Enclosing the natural occupation numbers of AlH²⁺

AlH²⁺ has a bond of 1.65 Å, with z pointing from Al to H. Ĥ is the Coulomb Hamiltonian of 2 electrons in all 31 aug-cc-pVDZ orbitals outside a frozen core of 10 electrons, where Hartree–Fock (RHF) fills 4σ². Its rounded integrals define a finite-basis problem, not the continuum one. Energies are in mEh, with totals counted from E(RHF) = −241.579 Eh. The lowest Fock levels are 4σ −1041 (60% on Al), 5σ −597 (79% on Al), 2π −458 (100% on Al), 6σ −312 and 7σ −258. Percentages are uncertified weights of orbitals on atoms and, below, of vectors in excitations i → a of the RHF determinant (only the largest are listed).

ψ is the lowest of 179 ¹A₁ states (in C₂v), and n₁ ≥ … ≥ n₃₁ are the eigenvalues of its spin-summed one-electron density matrix. Given sharp floors L under its energy and β under the next level, bound them from the energies E and occupations of trial states φ: Ritz vectors in the Hartree–Fock determinant's Krylov spaces. Bounds are rounded outwards. Widths are taken from the printed bounds; other table entries, intermediate steps and diagnostics use unrounded values.

As an exception, sums of occupations come from their rounded bounds. The margin (±) from Weyl's inequality is rounded up.

The second ¹A₁ level (81% 4σ → 5σ), rounded down, is β = 187. A verified Cholesky factorization of Ĥ − β plus a rank-one term proves that only ψ lies below it (this step needs the whole matrix, and is not timed below). A converged Temple bound gives L ≈ −41.4493. By Eckart, the angle between φ and ψ has sin²θ ≤ (E − L)/(β − L). Half of any orbital's occupation is a probability, sin²α, and no measurement separates two states by more than their angle, so α moves by at most θ. By min–max this holds for each n_k.

Krylov 4 lies 2.0903 above L, so θ ≤ arcsin √(2.0903/228.449) ≈ 0.09581. Its n₂ = 0.0525 has α = 0.1627, so ψ's lies between 2 sin²(0.1627 − θ) and 2 sin²(0.1627 + θ), in [0.008, 0.131]. Its n₁ = 1.9186 has α = 1.3677, so ψ's lies between 2 sin²(1.3677 − θ) and 2 sin²(1.3677 + θ), in [1.826, 1.978]. Weyl's inequality with the trace distance gives only n₂ = 0.0525 ± 0.192, which does not even prove it positive. The last column divides by the uncertified true n₂ = 0.0825.
φ | dimension | ms to find φ | E − L | θ ≤ | true θ (uncertified) | n₁ of φ | of ψ | n₂ of φ | of ψ | width/n₂
RHF | 1 | <0.1 | 41.4 | 0.441 | 0.23 | 2 | [1.637, 2] | 0 | [0, 0.363] | 4.4
Krylov 2 | 2 | 0.4 | 16.2 | 0.270 | 0.16 | 1.9750 | [1.722, 2] | 0.0108 | [0, 0.227] | 2.8
Krylov 4 | 4 | 0.8 | 2.09 | 0.0959 | 0.073 | 1.9186 | [1.826, 1.978] | 0.0525 | [0.008, 0.131] | 1.5
Krylov 6 | 6 | 1 | 0.435 | 0.0437 | 0.037 | 1.9021 | [1.861, 1.937] | 0.0751 | [0.045, 0.112] | 0.81
Krylov 8 | 8 | 1 | 0.0970 | 0.0207 | 0.017 | 1.8975 | [1.878, 1.915] | 0.0824 | [0.066, 0.100] | 0.41
Krylov 12 | 12 | 2 | 0.000506 | 0.00149 | 0.00090 | 1.8967 | [1.8953, 1.8980] | 0.0825 | [0.0812, 0.0837] | 0.030

With Krylov 12's θ ≤ 0.00149, the largest occupations are:
occupation | φ's natural orbital | in φ | α | in ψ
n₁ | 100% 4σ | 1.8967 | 1.3415 | [1.8953, 1.8980]
n₂ | 80% 5σ | 0.0825 | 0.2045 | [0.0812, 0.0837]
n₃, n₄ | 60% 2π | 0.0083 | 0.0646 | [0.00796, 0.00873]
n₅ | 24% 14σ | 0.0032 | 0.0400 | [0.00297, 0.00345]
n₆ | 43% 15σ | 0.0003 | 0.0128 | [0.00025, 0.00041]
n₇, n₈ | 46% 8π | 0.0002 | 0.0103 | [0.00015, 0.00028]

The weak occupations, from n₂ on and including those not shown, add up to [0.1007, 0.1061], while 2 less the others gives [0.1020, 0.1047]. Between 0.02 and 1.98, a common rule for choosing active orbitals, lie n₁ to n₂, and provably no others. Lowering L by 0.1 would widen n₂ to [0.066, 0.100], by 1 to [0.038, 0.143] and by 10 to [0, 0.319].

Varying Al–H, with new orbitals, Krylov 12 gives:
Al–H | E − L | β − L | θ ≤ | n₁ of φ | of ψ | n₂ of φ | of ψ
1.40 Å | 5.19×10⁻⁵ | 249 | 0.000457 | 1.9273 (4σ) | [1.92697, 1.92766] | 0.0526 (5σ) | [0.05235, 0.05294]
1.65 Å | 0.000506 | 228 | 0.00149 | 1.8967 (4σ) | [1.8953, 1.8980] | 0.0825 (5σ) | [0.0812, 0.0837]
1.90 Å | 0.00215 | 219 | 0.00314 | 1.8578 (4σ) | [1.8546, 1.8611] | 0.1201 (5σ) | [0.1171, 0.1231]
2.20 Å | 0.000358 | 205 | 0.00133 | 1.8161 (4σ) | [1.8145, 1.8177] | 0.1593 (5σ) | [0.1579, 0.1608]
2.60 Å | 0.0170 | 135 | 0.0113 | 1.7981 (4σ) | [1.784, 1.812] | 0.1705 (5σ) | [0.158, 0.184]

So n₂ rises at each step up to 2.20 Å.